Two bosons on a ring with a barrier

Two bosons (ħ = m = 1) move in the continuum on a ring of circumference 4, with −2 ≤ x ≤ 2, in the potential v(x) = 0.2χ[−0.5, 0.5], where χ is 1 on its interval and 0 elsewhere. They have the softened dipolar repulsion w(r) = 0.5/(r² + 0.5625)^(3/2) along the chord r = (4/π)|sin(πΔx/4)|. E is the lowest level without flux. What does a flux Φ of half a quantum do?

Bounds, including those on w and one-particle levels, are rounded outwards (lower ones down, upper ones up). Gaps come from the printed numbers.

The lowest one-particle levels are:
Φ | orbital | free wavenumber | energy to first order in v | certified at least
0 | 1 | 0 | 0 + 0.050 | 0.046
0 | 2, 3 | ±(1/2)π | 1.234 + 0.050 ± 0.032 | 1.251, 1.317
½ | 1, 2 | ±(1/4)π | 0.308 + 0.050 ± 0.045 | 0.313, 0.400
Dropping w gives E ≥ 2 × 0.046 = 0.092, and w ≥ w(4/π) ≥ 0.154 raises that to 0.246.

A preliminary trial state gives E ≤ 0.53. Bazley's inequality w ≥ P[P(w + c)⁻¹P]⁻¹P − c holds for any projection P and shift c > 0. If P keeps the orbital products with energy under the cutoff 0.53 + c, all others stay at or above 0.53, and a finite matrix gives the bound. For the orbitals (1,1) alone, ⟨w⟩ ≈ 0.468 would become 1/0.9198 − 0.7 ≈ 0.387 at c = 0.7. The cutoff 1.23 keeps one state and gives 0.479. The final trial state's main configurations in the first eight orbitals have these uncertified weights.
orbitals | energy | in that matrix's lowest state | in the final trial state
(1,1) | 2 × 0.046 = 0.092 | 1.0000 | 0.9857
(2,2) | 2 × 1.251 = 2.502 | left out | 0.0074
(3,3) | 2 × 1.317 = 2.634 | left out | 0.0063
(1,3) | 0.046 + 1.317 = 1.363 | left out | 0.0004
all others | – | under 0.0005 | 0.0002

Rayleigh–Ritz gives upper bounds, and gaps are relative to w's effect, 0.430.
c | cutoff | states | lower | upper | gap | time
0.7 | 1.23 | 1 | 0.479 | 0.561 | 19% | 20 ms
3 | 3.53 | 6 | 0.5202 | 0.5232 | 0.70% | 20 ms
10 | 10.53 | 15 | 0.52212 | 0.52225 | 0.030% | 20 ms
30 | 30.53 | 38 | 0.5221911 | 0.5221971 | 0.0014% | 20 ms
So 0.5221911 ≤ E ≤ 0.5221971. The trial state has ⟨w⟩ ≈ 0.394 and largest natural occupations 1.972, 0.015, 0.013, under 0.001.

The same method encloses the other state.
state | bound without w | main orbitals and weight | lower | upper | minus E
lowest level at Φ = ½ | 0.626 | (1,1), 76% | 1.1080723 | 1.1080778 | [0.5858752, 0.5858867]
The flux raises the ground state by between 0.5858752 and 0.5858867.

Other repulsions give:
w | ground state at Φ = 0 | at Φ = ½ | shift
0.05/(r² + 0.5625)^(3/2) | [0.13917, 0.13918] | [0.68324, 0.68325] | [0.54406, 0.54408]
0.125/(r² + 0.5625)^(3/2) | [0.20721, 0.20722] | [0.76418, 0.76419] | [0.55696, 0.55698]
0.25/(r² + 0.5625)^(3/2) | [0.31673, 0.31675] | [0.88876, 0.88877] | [0.57201, 0.57204]
0.75/(r² + 0.5625)^(3/2) | [0.71146, 0.71148] | [1.30130, 1.30132] | [0.58982, 0.58986]